Extended Bose–Hubbard model on the Shastry–Sutherland lattice at filling 1

Each site of the infinite Shastry–Sutherland lattice (a square lattice with orthogonal diagonals in every second square) holds any number of bosons, n = b†b. A site has 4 square bonds and 1 diagonal bond.
H = −Σ_square K_ij − 2 Σ_diagonal K_ij + Σ_square n_i n_j + 2 Σ_diagonal n_i n_j + Σ u_i, with K_ij = b_i†b_j + h.c. and u = 8n(n − 1).
Bound e, the lowest energy per site at mean density ⟨n⟩ = 1.

Bounds and percentage ranges are rounded outwards (lower ends down, upper ends up). Gaps and other percentages come from the printed numbers.

Anderson's bound writes H as a sum of overlapping cluster Hamiltonians h, each at least its lowest level. A chemical potential handles the density: replacing u by v = u − 4n shifts e by −4. Each h conserves N = Σ n, so small N can be diagonalized (levels at or near the minimum are rounded down, to certified floors). For the tail of large N, h is bounded by a sum of one-site floors, since ±K_ij ≤ n_i + n_j, and n_i n_j ≥ 0.
A square bond has h = −K₁₂ + n₁n₂ + (1/6)(v₁ + v₂). On |1, 1⟩, |2, 0⟩ (symmetrized) it is [−1/3, −2; −2, 4/3]. For N = 0…3 the lowest levels are 0, −1.6667, −1.6667, 0.154. For whole n the floor is (4/3)n² − 3n ≥ n − 8/3 on each end, so h ≥ N − 16/3, which is at least −1.3334 from N = 4 on.
A diagonal bond has 2 times the h of a square bond.
So e ≥ 4 + 2 × (−1.6667) + 1/2 × (−3.3334) ≥ −1.001.

For the star of bonds around a site, let h be 0.63u − 6.04n at the centre, plus the mean of 0.23u − 2.23n − 2K + 2n n_centre over its 4 square neighbours, plus 0.14u − 1.38n − K + n n_centre for its diagonal neighbour. For N = 0…9 the lowest levels are 0, −6.41, −7.631, −8.276, −8.677, −8.886, −8.898, −8.663, −8.195, −7.522, and none is below −6.646 from there to N = 17. For whole n the floor is 5.04n² − 14.08n ≥ 1.7n − 11.4 on the centre, 0.46n² − 1.5175n ≥ 1.7n − 5.5125 on each of 4 tips and 1.12n² − 3.5n ≥ 1.7n − 5.92 on one tip, so h ≥ 1.7N − 39.37, which is at least −8.77 from N = 18 on. The stars add up to H with u replaced by u − 9.65n, so e ≥ 9.65 − 8.898 ≥ 0.752.

Trial states bound e from above. The best Gutzwiller product of one-site states that was found has probabilities P(0), P(1), … ≈ 0.160, 0.687, 0.147, 0.006, <0.001, … with |⟨b⟩| = 0.83. From its unrounded amplitudes, on-site energy 2.654, neighbours' interaction 3 and hopping −4.173 give e ≤ 1.481. Products of clusters of 2 sites, holding all the diagonal bonds, give 1.334. Those of 4 sites, holding 1/4 of the square bonds and all the diagonal bonds, give 1.286.

In the table, a cluster's bonds first have equal weights within a class, each with its share of its ends. Then each u, n, K_ij and n_i n_j gets its own weight. The chemical potential is optimized for every entry. Sectors up to the listed N (lower for a row's smaller clusters) are certified one by one, on symmetric states, which hold the lowest level by Perron–Frobenius. A star's rim is the bonds among its tips. Gaps from the reweighted bounds to 1.286 are relative to T = 4.25, the size of the hopping energy in the cluster product.
clusters | sites | N ≤ | states in the largest sector | e ≥ (equal) | e ≥ (reweighted) | gap | seconds
bonds | 2, 2 | 24 | 13 | −1.001 | −1.001 | 54% | 0.2
triangles | 3 | 7 | 20 | −0.018 | −0.018 | 31% | 0.07
4-rings + diagonal bonds | 4, 2 | 8 | 29 | −0.168 | −0.168 | 34% | 0.08
two triangles on one bond | 4 | 10 | 91 | 0.359 | 0.399 | 21% | 0.2
stars | 6 | 18 | 2638 | 0.701 | 0.752 | 13% | 2
stars with their rims | 6 | 18 | 10516 | 0.600 | 0.759 | 12% | 7

Once averaged over the lattice's symmetries, a state has the same ⟨n⟩, ⟨u⟩ and ⟨K⟩ throughout each class, and reweighting exploits that. The optimum of the equally weighted stars with their rims has these uncertified averages:
part | averages | its best share of the class's u or K
α: 1 site of degree 5 | ⟨n⟩ = 1.00, ⟨u⟩ = 2.60 | 0.58
β: 2 sites of degree 2 | ⟨n⟩ = 1.00, ⟨u⟩ = 2.09 | 0.08
γ: 2 sites of degree 2 | ⟨n⟩ = 1.00, ⟨u⟩ = 2.40 | 0.23
δ: 1 site of degree 3 | ⟨n⟩ = 1.00, ⟨u⟩ = 2.58 | 0.11
2 square bonds α–β | ⟨K⟩ = 1.46 | 0.38
2 square bonds α–γ | ⟨K⟩ = 1.39 | 0.62
1 diagonal bond α–δ | ⟨K⟩ = 1.53 | 0.79
2 square bonds β–δ | ⟨K⟩ = 1.55 | <0.01
1 diagonal bond γ–γ | ⟨K⟩ = 1.69 | 0.21
After reweighting, ⟨u⟩ = 2.49 to 2.50 on sites, ⟨K⟩ = 1.48 to 1.49 on square bonds and ⟨K⟩ = 1.57 on diagonal bonds. Leaving the weights of n, of u or of the bonds unoptimized gives 0.727, 0.654 or 0.615. With all weights free, also making equivalent sites agree on every P(n) up to n = 4 adds nothing visible. Thus 0.759 ≤ e ≤ 1.286, and the Gutzwiller bound is too high by 4.5% to 17% of T.

With the hopping scaled by s, using reweighted stars:
s | e ≥ | Gutzwiller e ≤ | its largest |⟨b⟩|
1/4 | 2.912 (limited by the tail) | 3.000 | 0
1/2 | 2.548 | 2.983 | 0.37
3/4 | 1.795 | 2.421 | 0.73
5/4 | −0.441 | 0.371 | 0.88
3/2 | −1.716 | −0.835 | 0.91
2 | −4.400 | −3.410 | 0.94
As e is concave in s, the true hopping energy at s = 1 is at least (−4.4 − 1.286)/1 = −5.686 and at most (1.286 − 2.548)/0.5 = −2.524.